Lehmann's bounds on three ¹Σg⁺ levels of BHe₂⁷⁺ (line, R = 1.5 bohr)

Two electrons move in the continuum around fixed nuclei: He(1), B and He(2) lie on a line in that order, with spacing R, where R = 1.5. In atomic units Ĥ = h₁ + h₂ + 1/r₁₂, with h = −∇²/2 − 2/r_He(1) − 5/r_B − 2/r_He(2). Energies omit the nuclear repulsion, 2·10/1.5 + 4/3 ≈ 14.667. The point group is D∞h, of whose rotations about the z axis only multiples of 45° are used to sort the states. In the sector ¹Σg⁺ (totally symmetric), the levels are E₀ ≤ E₁ ≤ …, with each multiplet counted once. Enclose the lowest few together.

Energy bounds are rounded outwards (lower ones and ρ down, upper ones up), and certified gaps are rounded up. Heights above E₀ and their percentages come from the printed bounds.

The states of h below −1.82 are counted by the eigenvalues above 1 of its Birman–Schwinger kernel. Expanding that in 1950 Sturmians, with a bound on the rest, shows that eigenvalue number 32 is at most 0.983, so there are only 31: 7×σg + 4×σu + 4×πu + 2×πg + 2×δg + δu + φu. Gaussian orbitals |i⟩ approximate those, and 3×σu + 2×πu + 4×σg + πg + δg more allow for correlation. Bounds on their residuals prove h ≥ Σ eᵢ|i⟩⟨i| − 1.82(1 − P), where P projects on all 46. These are the main ones used below, with their radius about the centre of charge, their mean inverse distance from each kind of centre (which shows where they sit) and their e:

orbital | √⟨r²⟩ | ⟨1/r_He(1)⟩ | ⟨1/r_B⟩ | e
1σg | 0.346 | 0.67 | 5.00 | −15.181
2σg | 1.37 | 1.07 | 1.04 | −6.274
3σg | 1.4 | 0.88 | 1.07 | −4.666
4σg | 2.2 | 0.53 | 0.69 | −3.213
5σg | 2.8 | 0.47 | 0.51 | −2.405
6σg | 3.0 | 0.51 | 0.52 | −2.066
7σg | 3.2 | 0.43 | 0.43 | −1.869

Without repulsion a configuration has its bare energy, the sum of its e. A state with an electron outside P is only known to lie above −15.181 − 1.82 = −17.001, a ceiling on every bound from these orbitals. Bazley's projection restores part of the repulsion: by Cauchy–Schwarz, 1/r₁₂ is at least the operator that is (Q r₁₂ Q)⁻¹ on a set Q of configurations and 0 elsewhere, so that replacement lowers every level.

Alone in Q, a configuration is lifted by 1/⟨r₁₂⟩, which is less than its true ⟨1/r₁₂⟩, while the others stay at their bare energies. The lowest few are:

sector | configuration | bare | ⟨r₁₂⟩ | bare + 1/⟨r₁₂⟩ | ⟨1/r₁₂⟩
¹Σg⁺ | (1σg)² | −15.181 − 15.181 = −30.362 | 0.4373 | −28.08 | 3.13
¹Σg⁺ | 1σg 2σg | −15.181 − 6.274 = −21.455 | 1.330 | −20.70 | 0.986
¹Σg⁺ | 1σg 3σg | −15.181 − 4.666 = −19.847 | 1.370 | −19.12 | 1.01
¹Σg⁺ | 1σg 4σg | −15.181 − 3.213 = −18.394 | 2.100 | −17.92 | 0.656
¹Σg⁺ | 1σg 5σg | −15.181 − 2.405 = −17.586 | 2.649 | −17.21 | 0.496
¹Σg⁺ | 1σg 6σg | −15.181 − 2.066 = −17.247 | 2.751 | −16.88 | 0.508
¹Σg⁺ | 1σg 7σg | −15.181 − 1.869 = −17.050 | 2.994 | −16.72 | 0.420

That projection supplies a ρ ≤ Eₙ. Take the lowest n Ritz functions ψ of K correlated Gaussians, with upper bounds λ and residuals r = (Ĥ − λ)ψ. If their matrix of (Ĥ − x)(Ĥ − ρ) has k negative eigenvalues, then at least k levels lie between x and ρ, so Eₙ₋ₖ > x. That is Lehmann's bound. Even with half its kinetic energy, h is certified to stay above −32. So with T the electrons' kinetic energy and any s > 0, Ĥ + c ≥ (T + s)/2 for c = 64 + s/2. Dividing the product by Ĥ + c gives a weighted bound, in which (ρ + c)μ takes the place of ‖r‖² when x is near λ, for a certified μ ≥ 2⟨r|(T + s)⁻¹|r⟩. For comparison, "one by one" estimates the gap from applying that to single functions from the top down, each taking as its ρ the better of the result for the level above and Bazley's bound on it.

¹Σg⁺ has 11·12/2 (σg⊗σg) + 7·8/2 (σu⊗σu) + 6·7/2 (πu⊗πu) + 3·4/2 (πg⊗πg) + 3·4/2 (δg⊗δg) + 1·2/2 (δu⊗δu) + 1·2/2 (φu⊗φu) = 129 configurations. With Q made from the lowest orbitals:

orbitals | size of Q | E₀ ≥ | E₁ ≥ | E₂ ≥ | E₃ ≥
1 | 1 | −28.076 | −21.455 | −19.847 | −18.394
2 | 2 | −28.074 | −21.455 | −19.847 | −18.394
3 | 4 | −28.036 | −20.680 | −19.847 | −18.394
5 | 5 | −28.030 | −20.677 | −19.847 | −18.394
7 | 10 | −27.983 | −20.658 | −19.049 | −18.394
12 | 16 | −27.967 | −20.632 | −19.045 | −17.886
18 | 29 | −27.956 | −20.631 | −19.018 | −17.883
31 | 56 | −27.945 | −20.621 | −19.014 | −17.858
37 | 89 | −27.891 | −20.602 | −18.973 | −17.828
46 | 129 | −27.634 | −20.567 | −18.913 | −17.795

Take n = 3, ρ = −17.795, s = 20 and c = 74. In brackets is each Ritz value's gap to its weighted lower bound, with both rounded outwards:

K | λ₀ | λ₁ | λ₂ | seconds
12 | −27.315 (2.763) | −20.385 (7.617) | −18.717 (6.436) | 0.2
24 | −27.348 (0.271) | −20.512 (0.796) | −18.839 (1.869) | 0.6
48 | −27.365 (0.018) | −20.528 (0.106) | −18.857 (0.294) | 1.7
96 | −27.3669 (0.0016) | −20.5308 (0.0073) | −18.860 (0.025) | 5.4
192 | −27.36704 (0.00017) | −20.53095 (0.00073) | −18.8605 (0.0025) | 21
384 | −27.367057 (0.000013) | −20.53096 (0.00013) | −18.86054 (0.00039) | 87

At K = 384, the certified gaps compare with the estimates from the matrix's diagonal alone:

level | ‖r‖²/(ρ − λ) | unweighted gap | μ(ρ + c)/(ρ − λ) | weighted gap | one by one
E₀ | 2.91/9.572057 ≈ 0.30 | 0.31 | 2.03×10⁻⁶·56.205/9.572057 ≈ 1.2×10⁻⁵ | 0.000013 | 1.6×10⁻⁵
E₁ | 2.75/2.73596 ≈ 1.0 | 1.1 | 5.81×10⁻⁶·56.205/2.73596 ≈ 0.00012 | 0.00013 | 0.00019
E₂ | 2.91/1.06554 ≈ 2.7 | 2.7 | 7.32×10⁻⁶·56.205/1.06554 ≈ 0.00039 | 0.00039 | 0.00039

level | leading configurations (uncertified) | best enclosure | height above E₀
E₀ | (1σg)² 98% | [−27.367070, −27.367057] | —
E₁ | 1σg 2σg 96% | [−20.53109, −20.53096] | [6.835967, 6.836110] (±0.0010%)
E₂ | 1σg 3σg 93% | [−18.86093, −18.86054] | [8.506127, 8.506530] (±0.0024%)